A Landau-level droplet of seven spin-polarized fermions at L = 56 with Gaussian repulsion: bounds from smaller clusters

Seven spin-polarized fermions in the plane are restricted to one Landau level, with orbitals of angular momentum 0, 1, 2, … and total angular momentum L = 56, which leaves 3,539 states. A pair of relative angular momentum m (odd) has the energy V_m = (1/2)^m, as for a Gaussian potential in the lowest level. Bound the least interaction energy E.

Bounds are rounded outwards (lower ones down, upper ones up), the certificate's constant down, and the first term of each S(x) up. Gaps come from the printed numbers.

The energy is Σ V_m n_m, where n_m ≥ 0 is the mean number of pairs with that m, so conditions on the n_m bound it from below. The m of the 21 pairs sum to 7/2 times the part of L that isn't in the centre of mass, so Σ m n_m ≤ 7·56/2 = 196, a mean m ≤ 28/3. The optimum, on the convex hull of V_m, is n₉ = 17.5 and n₁₁ = 3.5, with V₉ = 1/512 and V₁₁ = 1/2048, so E ≥ 17.5·(1/512) + 3.5·(1/2048) → 0.03.

The guiding-centre structure factor at wave number √x is a mean square. Averaged over directions, that says S(x) = 3.5 exp(x/2) + Σ n_m L_m(x) ≥ 0, with Laguerre's L_m. With the first term rounded up, that optimum has S(0.4) ≈ 4.28 + 17.5·(−0.492) + 3.5·(−0.445) ≈ −5.9. Imposing it at 19 points up to x = 5 gives 0.51, at n₃ ≈ 1.03, n₅ ≈ 12.47, n₁₇ ≈ 6.01 and n₁₉ ≈ 1.49 (rounded afterwards). The rounded certificate is V_m ≥ 0.1859 − 0.009915 m + 0.2587 L_m(0.4) + 0.05819 L_m(1) for m = 1, 3, …, 55, so E ≥ 21·0.1859 − 0.009915·196 − 0.2587·4.28 − 0.05819·5.78 ≥ 0.51.

Clusters give another bound. Let e_k(M) be the least energy of k particles with angular momentum M. Any k of the seven have the same energy per pair as the whole, and a mean internal M ≤ 56(k − 1)/6, so the lower convex hull of e_k over all M ≤ 56 bounds that energy. Only M near the mean are listed, but the hull also takes in the others, bounded by diagonalization or by the hull for k − 1.
k = 3, mean M ≤ 56/3: for M = 14 to 23, e₃ ≥ 0.0885, 0.0354, 0.0354, 0.0354, 0.0145, 0.0145, 0.0145, 0.0058, 0.0058, 0.0058. The hull rests on M = 18 and 21, so E ≥ (21/3)·[(7/9)·0.0145 + (2/9)·0.0058] ≥ 0.08.
k = 4, mean M ≤ 28: for M = 23 to 33, e₄ ≥ 0.1796, 0.1768, 0.1768, 0.0975, 0.0975, 0.0971, 0.0971, 0.0526, 0.0526, 0.0519, 0.0519. The hull rests on M = 26 and 30, so E ≥ (21/6)·[(1/2)·0.0975 + (1/2)·0.0526] ≥ 0.26.

From above, the best single configuration, in the orbitals 0, 1, 9, 10, 11, 12, 13, has n₁, n₃, …, n₁₅ ≈ 2.00, 3.20, 3.58, 3.05, 2.36, 1.08, 0.69, 0.72 and, from all its unrounded n_m, E ≤ 1.55. Diagonalization gives 0.46, 5.20, 3.15, 2.22, 1.92, 1.67, 1.40, 1.22 and E ≤ 1.01.
bound | largest matrix | E ≥ | gap/1.01 | time
pairs | 1 | 0.03 | 97% | –
pairs and S(x) | 1 | 0.51 | 50% | 30 ms
k = 3 | 44 | 0.08 | 92% | 10 ms
k = 4 | 351 | 0.26 | 74% | 0.1 s

For L = 53 to 58, the best of these methods, rerun at each L, put E in [0.62, 1.21], [0.58, 1.20], [0.55, 1.18], [0.51, 1.01], [0.48, 0.93], [0.44, 0.93].